Weighted clusters for the spin-1/2 J–Q model on the pendant-spin simple cubic lattice, J = (1, 0.4), Q = 5

Spins 1/2 sit on the infinite simple cubic lattice with one extra site hanging from every site. Its 3D cell has two sites (A, B), and A(1,0,0) is A shifted by (1,0,0) cells. Each cell's four bonds form two symmetry classes:
class 1, J₁ = 1: A–A(1,0,0), A–A(0,1,0), A–A(0,0,1) (making a connected net)
class 2, J₂ = 0.4: A–B (to the pendant sites, making dimers)
H = Σ J Sᵢ·Sⱼ − Q Σ R counts each bond once, with Q = 5 and ħ = 1. Each cell has a term R on the rings A–A(0,0,1)–A(0,1,1)–A(0,1,0), A–A(0,0,1)–A(1,0,1)–A(1,0,0) and A–A(0,1,0)–A(1,1,0)–A(1,0,0). On a ring 1–2–3–4, R = Π₁₂Π₃₄ + Π₁₄Π₂₃, with the singlet projector Πᵢⱼ = 1/4 − Sᵢ·Sⱼ. Bound the ground-state energy per site, e.

Bounds are rounded outwards (lower ones down, upper ones up). Unless stated otherwise, gaps and percentages come from the printed numbers.

Let c₁, c₂ be the means of ⟨S·S⟩ over each class and r that of ⟨R⟩ over the rings. Then e = 1.5 c₁ + 0.2 c₂ − 7.5 r. One bond has S·S = −3/4, 1/4 at total spin 0, 1, with levels −0.75, 0.25 in class 1; −0.3, 0.1 in class 2. R lies between 0 and 3/2. Term by term, e ≥ −(3/2) × 0.75 − (1/2) × 0.3 − (3/2) × 7.5 = −12.5250.

Any state bounds e from above. These repeat a unit along the given cell vectors, perhaps with commuting or disjoint gates on top, so that interval arithmetic can evaluate them on the infinite lattice.
optimized unit | repeated by | e ≤
four unentangled spins | (1,1,0) (1,0,1) (0,1,1) | −4.175 + 10⁻⁶
one 16-site cluster | (2,0,0) (0,2,0) (0,0,2) | −4.8353
one 16-site cluster joined by two 4-site gates | (2,0,0) (0,2,0) (0,0,2) | −5.1157

For Anderson's cluster bound, spread one cell's total couplings, 3 for c₁, 0.4 for c₂ and −15 for r, over the matching terms in a cluster, to make an operator W. Averaged over its symmetry copies, ⟨W⟩ = 2e in the ground state, so e ≥ λ/2 for its lowest eigenvalue λ. The weights can be tuned, and other terms added with weights that cancel over equivalent places, since neither changes that average. These are six of 29 clusters tried with tuned weights, each the best trade-off of bound and simplicity in its size range, except V, picked as a weaker contrast:
I, a class-1 square with three of its 20 neighbours: A, A(1,0,0), A(1,1,0), A(0,1,0), B(0,1,0), A(0,1,1), A(0,1,−1)
II, a class-1 square with five of its 20 neighbours: A, A(1,0,0), A(1,1,0), A(0,1,0), B(0,1,0), A(0,0,1), A(0,0,−1), A(1,1,1), A(1,1,−1)
III, a class-2 bond with five of its six neighbours and four further sites: A, B, A(−1,0,0), A(0,1,0), A(0,−1,0), A(0,0,1), A(0,0,−1), A(0,1,1), A(0,1,−1), A(0,−1,1), A(0,−1,−1)
IV, A with its seven neighbours and four further sites: A, A(−1,0,0), A(1,0,0), B, A(0,1,0), A(0,−1,0), A(0,0,1), A(0,0,−1), A(0,1,1), A(0,1,−1), A(0,−1,1), A(0,−1,−1)
V, a class-1 bond with ten of its twelve neighbours: A, A(1,0,0), B, B(1,0,0), A(0,1,0), A(0,−1,0), A(0,0,1), A(0,0,−1), A(1,1,0), A(1,−1,0), A(1,0,1), A(1,0,−1)
VI, A with its seven neighbours and eight further sites: A, A(−1,0,0), A(1,0,0), B, A(0,1,0), A(0,−1,0), A(0,0,1), A(0,0,−1), A(−1,1,0), A(−1,−1,0), A(−1,0,1), A(−1,0,−1), A(0,1,1), A(0,1,−1), A(0,−1,1), A(0,−1,−1)

The table has certified lower bounds on e, with the number of free weights in brackets. The gap is from a row's best bound to the best trial state's energy, relative to 4.1782, that state's depth below the infinite-temperature energy −0.9375.
cluster | sites | bonds by class | equal weights | tuned weights | added pair terms | added four-site terms | gap | seconds
I | 7 | 6+1 | −11.7545 | −7.9998 (2) | −7.9200 (5) | −7.9097 (10) | 67% | 0.2
II | 9 | 8+1 | −11.6310 | −8.0315 (2) | −7.9141 (7) | −7.8342 (41) | 65% | 0.6
III | 11 | 13+1 | −8.1295 | −6.7033 (2) | −6.5951 (6) | −6.5590 (23) | 35% | 2
IV | 12 | 14+1 | −8.0944 | −6.3112 (2) | −6.1891 (7) | −6.0450 (38) | 22% | 6
V | 12 | 13+2 | −10.2011 | −6.9700 (2) | −6.7722 (4) | −6.7364 (27) | 39% | 2
VI | 16 | 22+1 | −6.7880 | −6.0695 (6) | −5.8838 (22) | not run | 18% | 49
On VI, tuned weights close 43% of the gap from −6.7880 and added pair terms 11%. The 11 sites of III beat the 12 of V by 0.1774.

Number the sites of VI from 1 to 16. Each row's terms share its weight evenly.
for | terms | equal weight | mean in a ground state of that W | tuned weight
c₁ | 1–2 | 3/22 | −0.410 | 1.99
c₁ | 1–3 | 3/22 | −0.107 | 7.19
c₁ | 1–5, 1–6, 1–7, 1–8 | 6/11 | −0.261 | 11.52
c₁ | 2–9, 2–10, 2–11, 2–12 | 6/11 | −0.277 | −3.97
c₁ | 5–9, 6–10, 7–11, 8–12 | 6/11 | −0.434 | −4.37
c₁ | 5–13, 5–14, 6–15, 6–16, 7–13, 7–15, 8–14, 8–16 | 12/11 | −0.327 | −9.36
c₂ | 1–4 | 0.4 | −0.115 | 0.4
r | 2–9–5–1, 2–11–7–1, 10–2–1–6, 12–2–1–8 | −7.5 | 0.926 | −7.1
r | 1–7–13–5, 6–15–7–1, 8–1–5–14, 16–6–1–8 | −7.5 | 0.751 | −7.9
Equal weights let r be 0.751 on 1–7–13–5 but 0.926 on the equivalent 2–9–5–1. Tuning gives these two terms the weights −2.0 and −1.8, and both means become 0.742 in a mixture of the tuned W's lowest states. For total Sᶻ = 0, 1, 2, 3, 4, W's lowest levels are −12.1389, −12.1389, −12.1373, −12.1284, −12.1284, and no other sector goes below the least of them. With these rounded weights, interval Cholesky factorization proves W ≥ −12.1390, so e ≥ −6.0695.

That optimum still tells apart operators that the lattice makes equivalent. Added terms equalize the sets (a), (b) and (c) in turn, each the best of up to four tried, using ten of the 16 further free weights.
set | added terms | mean just before its turn | weight
(a) | S·S on 1–9, 1–10, 1–11, 1–12 | 0.197 | −6.74
(a) | S·S on 1–13, 1–14, 1–15, 1–16 | 0.190 | −4.82
(a) | S·S on 2–5, 2–6, 2–7, 2–8 | 0.222 | 3.37
(a) | S·S on 3–5, 3–6, 3–7, 3–8 | 0.236 | 2.76
(a) | S·S on 5–7, 5–8, 6–7, 6–8 | 0.229 | 3.41
(a) | S·S on 9–11, 9–12, 10–11, 10–12 | 0.233 | 0.58
(a) | S·S on 9–13, 9–14, 10–15, 10–16, 11–13, 11–15, 12–14, 12–16 | 0.224 | 1.44
(b) | S·S on 3–9, 3–10, 3–11, 3–12 | −0.277 | −1.2
(b) | S·S on 5–10, 6–9, 7–12, 8–11 | −0.210 | 0.24
(b) | S·S on 5–15, 5–16, 6–13, 6–14, 7–14, 7–16, 8–13, 8–15 | −0.206 | 0.96
(c) | S·S on 2–13, 2–14, 2–15, 2–16 | −0.203 | 0.88
(c) | S·S on 3–13, 3–14, 3–15, 3–16 | −0.284 | −0.93
(c) | S·S on 5–11, 5–12, 6–11, 6–12, 7–9, 7–10, 8–9, 8–10 | −0.238 | 0.05
The nine earlier weights are now 2.31, 6.93, 11.96, −3.5, −4.47, −10.23, 0.4, −6.78, −8.22. With this rounding, W ≥ −11.7805, so e ≥ −5.8903, a gain of 0.1792. With unrounded weights, the three steps bring 77%, 11% and 12% of the gain. The table's −5.8838 comes from a separate certificate, with all 22 free weights tuned to seven decimals.

The best lower bound is the table's entry for VI with added pair terms, whose certificate isn't printed. So −5.8838 ≤ e ≤ −5.1157, which is 0.9407 to 1.7088 below the unentangled state's −4.175. Diagonalizing 16 sites with periods (1,2,0) (1,0,2) (1,−1,−1) gives an uncertified −4.5073, which the upper bound rules out for the infinite lattice.
uncertified mean | optimum of cluster VI | best trial state | difference × coefficient in e
c₁ | −0.3006 | −0.2860 | 0.0219
c₂ | −0.1787 | −0.2114 | −0.0065
r | 0.7196 | 0.6193 | 0.7523
The last column adds up to 0.7677, which differs from cluster VI's gap of 0.7681 owing to rounding.

Retuning cluster IV, without added terms, at other values of Q gives these bounds, beside its uncertified means:
Q | e ≥ | c₁ | c₂ | r
2 | −2.8166 | −0.31 | −0.16 | 0.77
3 | −3.9794 | −0.30 | −0.15 | 0.78
4 | −5.1447 | −0.30 | −0.15 | 0.78
6 | −7.4784 | −0.30 | −0.14 | 0.78
7 | −8.6459 | −0.30 | −0.14 | 0.78
9 | −10.9816 | −0.29 | −0.14 | 0.78
Used as a trial state at another Q, the original ground state has energy e + (−1.5 r)(Q − 5), which can't be below that row's bound. Since e ≤ −5.1157, Q = 9 gives r ≤ (−10.9816 + 5.1157)/(−6) ≤ 0.978 and Q = 2 gives r ≥ (−2.8166 + 5.1157)/4.5 ≥ 0.510.